Sums of squares for the gap of a 5-state chain with a matrix-product ground state

On an infinite chain with the states |0⟩, |1⟩, |2⟩, |3⟩, |4⟩, Ω has amplitudes ⋯A(s₁)A(s₂)⋯, where
A(0) = [[1,0,0], [0,1,0], [0,0,1]]
A(1) = [[1,0,0], [0,−1,0], [0,0,−1]]
A(2) = [[0,1,0], [0,0,−1], [1,0,0]]
A(3) = [[0,0,2], [−2,0,0], [0,2,0]]
A(4) = [[0,1,0], [0,0,1], [−1,0,0]]
In H = Σhᵢ, each h projects 2 adjacent sites on the kernel of their density matrix in Ω. Bound the bulk gap Δ.

All bounds are rounded outwards (lower ones down, upper ones up).

The entries of A(s₁)A(s₂) give the 2-site states that occur in Ω:
(1,1): |00⟩ + |01⟩ + |10⟩ + |11⟩ − 2|23⟩ + 2|32⟩ − 2|34⟩ − 2|43⟩
(1,2): |02⟩ + |04⟩ + |12⟩ + |14⟩ + |20⟩ − |21⟩ + 4|33⟩ + |40⟩ − |41⟩
(1,3): 2|03⟩ + 2|13⟩ − |22⟩ + |24⟩ + 2|30⟩ − 2|31⟩ − |42⟩ + |44⟩
(2,1): −2|03⟩ + 2|13⟩ − |22⟩ + |24⟩ − 2|30⟩ − 2|31⟩ + |42⟩ − |44⟩
(2,2): |00⟩ − |01⟩ − |10⟩ + |11⟩ − 2|23⟩ − 2|32⟩ − 2|34⟩ + 2|43⟩
(2,3): −|02⟩ + |04⟩ + |12⟩ − |14⟩ − |20⟩ + |21⟩ − 4|33⟩ + |40⟩ − |41⟩
(3,1): |02⟩ − |04⟩ − |12⟩ + |14⟩ + |20⟩ + |21⟩ − 4|33⟩ − |40⟩ − |41⟩
(3,2): 2|03⟩ − 2|13⟩ + |22⟩ + |24⟩ + 2|30⟩ − 2|31⟩ − |42⟩ − |44⟩
(3,3): |00⟩ − |01⟩ − |10⟩ + |11⟩ + 2|23⟩ − 2|32⟩ + 2|34⟩ − 2|43⟩
They span 9 of 25 dimensions. Products of length 2 span all 3×3 matrices and 3 sites have exactly 9 zero-energy states. So on any longer stretch those differ only by their end indices, and Ω is the infinite chain's only one. The range of h, split into the parts P that it does not mix, is the orthogonal complement, spanned by these orthogonal vectors (squared norms in brackets):
P₁: φ₁ = |00⟩ − |11⟩ (2); φ₂ = |01⟩ − |10⟩ (2); φ₃ = |23⟩ − |34⟩ (2); φ₄ = |01⟩ + |10⟩ − |32⟩ (3); φ₅ = 6|00⟩ + 2|01⟩ + 2|10⟩ + 6|11⟩ + 3|23⟩ + 4|32⟩ + 3|34⟩ + 6|43⟩ (150)
P₂: φ₆ = |02⟩ − |14⟩ (2); φ₇ = |04⟩ − |12⟩ (2); φ₈ = |20⟩ + |21⟩ + |40⟩ + |41⟩ (4); φ₉ = |02⟩ + |04⟩ + |12⟩ + |14⟩ − |20⟩ + |21⟩ − |40⟩ + |41⟩ (8); φ₁₀ = |02⟩ − |04⟩ − |12⟩ + |14⟩ − 2|20⟩ + 2|40⟩ (12); φ₁₁ = |02⟩ + |04⟩ + |12⟩ + |14⟩ + |20⟩ − 5|21⟩ − 2|33⟩ + |40⟩ + 3|41⟩ (44)
P₃: φ₁₂ = |03⟩ − |30⟩ (2); φ₁₃ = |22⟩ + |24⟩ + |42⟩ + |44⟩ (4); φ₁₄ = |13⟩ + |22⟩ + |24⟩ + |31⟩ − |42⟩ − |44⟩ (6); φ₁₅ = |13⟩ + 2|22⟩ − 2|24⟩ − |31⟩ (10); φ₁₆ = 3|03⟩ + 2|13⟩ − |22⟩ − |24⟩ + 3|30⟩ + 2|31⟩ + 7|42⟩ − 5|44⟩ (102)

The transfer map E(X) = ΣA(s)XA(s)ᵀ is [[2,2,4], [4,2,2], [2,4,2]] on X₁₁,X₂₂,X₃₃ and [[0,0,−4], [−4,2,−2], [0,4,0]] on X₁₂,X₂₃,X₃₁ (likewise transposed). From (x − 4)²(x − 8)(x² + 2x + 4)(x² + 2x + 16)² = 0 its top eigenvalue is λ = 8, with left eigenvector L = diag(1, 1, 1) and right R = diag(1, 1, 1). The next in modulus is 4, so the correlation length is 1.44.

Upper bound. Superpose, with phases zˣ = e^(ikx), the states in which site x has B in place of A, where B(0) = e₃₂, B(1) = 2e₁₃ − 2e₃₂, B(2) = −e₂₂, B(3) = −4e₂₃ − 4e₃₁, B(4) = e₂₂ in matrix units eᵢⱼ. A term of H feels only the copies with B under it, and each φ with N ≠ 0 contributes:
φ | N = ⟨φ|BA + zAB⟩ | tr(N†LNR)/‖φ‖²
φ₁ | (2−2z)e₁₃ + (−1−z)e₃₂ | 5 − 3 cos k
φ₂ | (−2+2z)e₁₃ + (1−z)e₃₂ | 5 − 5 cos k
φ₃ | −4ze₁₃ + (−2+4z)e₂₁ + (4−2z)e₃₂ | 28 − 16 cos k
φ₄ | (2+2z)e₁₃ + 4e₂₁ + (1−z)e₃₂ | 26/3 + 2 cos k
φ₅ | (−8−20z)e₁₃ + (−10−12z)e₂₁ + (−16+10z)e₃₂ | 532/75 + (8/5) cos k
φ₆ | 2e₁₁ + e₃₃ | 5/2
φ₇ | −2e₁₁ − e₃₃ | 5/2
φ₁₀ | −4e₁₁ + 4e₂₂ − 6e₃₃ | 17/3
φ₁₁ | 16ze₁₁ + (8−16z)e₂₂ + 16e₃₃ | 208/11 − (64/11) cos k
φ₁₂ | −2ze₁₂ + (4−4z)e₂₃ + (2−4z)e₃₁ | 28 − 24 cos k
φ₁₄ | (4−4z)e₁₂ + 4e₂₃ + 4ze₃₁ | 32/3 − (16/3) cos k
φ₁₅ | 4e₁₂ + 8ze₂₃ + (8+4z)e₃₁ | 16 + (32/5) cos k
φ₁₆ | (8−14z)e₁₂ + (−16−12z)e₂₃ + (−18−4z)e₃₁ | 500/51 + (152/51) cos k
The sum 147.81 − (8634/187) cos k, over λ²tr(LR) = 192, is the energy per site: 0.5294 at k = 0. Copies 0,1,2,3 sites apart overlap by 43/24, 33/64, 111/256, 309/1024, and the Fourier sum of all overlaps is the squared norm per site, 14/3. So Δ ≤ 0.114. The single mode Σₓe^(ikx)(Oₓ − ⟨O⟩)Ω with O = |3⟩⟨0| and k = 0 gives 0.197. Optimizing B on 1, 2, 3 sites (36, 180, 900 parameters, 5 s) gives Δ ≤ 0.106, 0.0850, 0.0804 at k = 0.

Lower bounds. Let εₘ be the least nonzero level of m consecutive terms with open ends. Terms more than 1 apart commute, so their products are ≥ 0, and ‖h‖ ≤ 1. Squaring the block and adding its translates, as Knabe did, then gives Δ ≥ (mεₘ − 1)/(m − 1), which no length below makes positive. More flexibly, a semidefinite program makes Σᵢⱼhᵢhⱼ/(m − |i − j|) − γΣhᵢ/m + Y⊗1 − 1⊗Y ≥ 0 on the block, where Y acts on the excited states of m − 1 terms, within each class of strings that they connect. Over all translates Y cancels and only distant products are missing, so H² ≥ γH and Δ ≥ γ.
m | largest matrix | εₘ ≥ | unknowns in Y | γ | seconds
2 | 42 | 0.0735 | 51 | fails (≈ −0.47) | 0.06
3 | 209 | 0.0776 | 2301 | fails (≈ −0.0067) | 6

So Δ ≤ 0.0804, and none of these lower bounds is positive. A ring of 6 sites has gap 0.0745 (uncertified).